Blume–Capel model on the Lieb lattice, with J₁, J₂ and D

The infinite Lieb lattice consists of the integer points (x, y) with no odd coordinate (type A) or one (type B), with metric R² = x² + y². Each site has a spin S = 0 or ±1, and H = Σ J SᵢSⱼ + Σ D Sᵢ², counting each pair once, with couplings labelled by symmetry class.

class | R² | example | pairs per site
1 | 1 | (0,0) to (1,0), A–B | 4/3
2 | 2 | (1,0) to (0,1), B–B | 4/3

Bound the ground-state energy per site, E₀, for (J₁, J₂, D) = (5, 2, 5), (−8, 3, 5), (4, 4, 1) and (2, −1, 1).

With spatial averages Q = ⟨S²⟩ and C = ⟨SᵢSⱼ⟩, the energy per site is E = (4/3)J₁C₁ + (4/3)J₂C₂ + (1/3)DQ_A + (2/3)DQ_B. An inequality that holds in every state of a small cluster can be averaged over all the cluster's symmetry images. That makes it a linear constraint on these moments in any configuration, periodic or not. Below, a, b, c, … are the values on a cluster's sites, in order, and brackets give the classes of their pairs. Each step adds a constraint that the last optimum violates, and minimizes E again. The steps were picked from a wider search, with the final certificate known.

For (5, 2, 5), E = (5/3)Q_A + (10/3)Q_B + (20/3)C₁ + (8/3)C₂. Term by term, E ≥ −28/3 at the moments (Q_A, Q_B, C₁, C₂) = (0, 0, −1, −1).
On the pair a (0,0), b (1,0) [types AB; in class 1], b² + ab ≥ 0 in all 3² states, so L₁ = Q_B + C₁ ≥ 0. It was −1 at the last optimum; now linear programming gives E ≥ −6 at (0, 1, −1, −1).
On the sites of L₁, a² + ab ≥ 0 in all 3² states, so L₂ = Q_A + C₁ ≥ 0. It was −1; now E ≥ −13/3 at (1, 1, −1, −1).
On the right triangle a (0,0), b (1,0), c (0,1) [types ABB; ab, ac in class 1; bc in 2], 2a² + b² + c² + 3ab + 3ac + 2bc ≥ 0 in all 3³ states, so L₃ = Q_A + Q_B + 3C₁ + C₂ ≥ 0. It was −2; now E ≥ −1 at (1, 0, 0, −1).
On the sites of L₃, b² + c² + ab + ac + 2bc ≥ 0 in all 3³ states, so L₄ = Q_B + C₁ + C₂ ≥ 0. It was −1; now E ≥ 0 at (0, 0, 0, 0).
The certificate is E = (2/3)L₁ + (5/3)L₃ + L₄, in which no term is negative. From above, a search of periodic cells suggests S = −1 at (0,1); S = +1 at (0,0); otherwise S = 0, with periods (2,0), (0,2) (3-site cell). Per cell SᵢSⱼ sums to −2 over 4 and 0 over 4 pairs, and the moments are (1, 1/2, −1/2, 0), so E₀ = 0.
Relative to the ordering energy (a uniformly random configuration’s energy minus this one’s), 10/3, the gap went 280%, 180%, 130%, 30%, 0, and dropping one constraint reopens it to 10% (L₁), 50% (L₃) or 30% (L₄).

For (−8, 3, 5), E = (5/3)Q_A + (10/3)Q_B − (32/3)C₁ + 4C₂. With L₁ to L₄, E ≥ −44/3 at (0, 0, 1, −1).
On the sites of L₁, b² − ab ≥ 0 in all 3² states, so L₅ = Q_B − C₁ ≥ 0. It was −1; now E ≥ −34/3 at (0, 1, 1, −1).
On the sites of L₁, a² − ab ≥ 0 in all 3² states, so L₆ = Q_A − C₁ ≥ 0. It was −1; now E ≥ −29/3 at (1, 1, 1, −1).
On the sites of L₃, 2a² + b² + c² − 3ab − 3ac + 2bc ≥ 0 in all 3³ states, so L₇ = Q_A + Q_B − 3C₁ + C₂ ≥ 0. It was −2; now E ≥ −23/9 at (1, 1, 1/3, −1).
On the sites of L₃, b² + c² − ab − ac + 2bc ≥ 0 in all 3³ states, so L₈ = Q_B − C₁ + C₂ ≥ 0. It was −1/3; now E ≥ −7/3 at (1, 1, 1/2, −1/2).
On the sites of L₃, −ab − ac + bc ≥ −1 in all 3³ states, so L₉ = 1 − 2C₁ + C₂ ≥ 0. It was −1/2; now E ≥ −2 at (1, 1/2, 1/2, 0).
The certificate is E + 2 = 3L₇ + (1/3)L₈ + (2/3)L₉ + (4/3)(1 − Q_A). Take S = 0 where y ≡ 1 mod 2; otherwise S = +1 (3-site cell). Per cell SᵢSⱼ sums to 2 over 4 and 0 over 4 pairs, which matches the optimum, so E₀ = −2.
Relative to the ordering energy, 10/3 + 2 = 16/3, the gap went 238%, 175%, 144%, 10%, 6.3%, 0, and dropping one constraint reopens it to 16% (L₇), 3.1% (L₈) or 6.3% (L₉). For general couplings the multipliers are (D − 2J₁ − 4J₂)/3 on L₇, (2J₁ + 4J₂ + D)/3 on L₈, (4J₂ − 2D)/3 on L₉ and (−2J₁ − 4J₂)/3 on (1 − Q_A). Varying D alone, the proof holds for 4 ≤ D ≤ 6. Below 4 the structure is beaten by S = −1 everywhere, with moments (1, 1, 1, 1).

For (4, 4, 1), E = (1/3)Q_A + (2/3)Q_B + (16/3)C₁ + (16/3)C₂. With L₁ to L₉, E ≥ −14/3 at (0, 1, 0, −1).
The certificate is E + 14/3 = (1/3)L₃ + (13/3)L₄ + 4(1 − Q_B) + (2/3)(1 + C₂). Take S = −1 at (1,0); S = +1 at (0,1); otherwise S = 0, with periods (2,0), (0,2) (3-site cell). Per cell SᵢSⱼ sums to 0 over 4 and −4 over 4 pairs, which matches the optimum, so E₀ = −14/3.
Relative to the ordering energy, 2/3 + 14/3 = 16/3, dropping one constraint reopens the gap to 27% (L₄). Dropping just L₃ costs nothing. For general couplings the multipliers are D/3 on L₃, (4J₁ − 3D)/3 on L₄, (4J₁ − 4D)/3 on (1 − Q_B) and (4J₂ + 2D − 4J₁)/3 on (1 + C₂). Varying D alone, the proof holds for 0 ≤ D ≤ 4. Below 0 the structure is beaten by S = −1 where y ≡ 1 mod 2; otherwise S = +1 (3-site cell), with moments (1, 1, 0, −1).

For (2, −1, 1), E = (1/3)Q_A + (2/3)Q_B + (8/3)C₁ − (4/3)C₂. With L₁ to L₉, E ≥ −3 at (1, 1, −1, 1).
The certificate is E + 3 = (2/3)L₁ + (1/3)L₂ + (5/3)(1 + C₁) + (4/3)(1 − C₂). Take S = +1 on type A and S = −1 on type B. Per cell SᵢSⱼ sums to −4 over 4 and 4 over 4 pairs, which matches the optimum, so E₀ = −3.
As Q_A = 1 + L₂ − (1 + C₁), and Q_A ≤ 1 always, any configuration within ε of E₀ has 1 − (3/5)ε ≤ Q_A ≤ 1.

The searches whose results were kept took 0.02 s, with candidate clusters and inequalities already listed.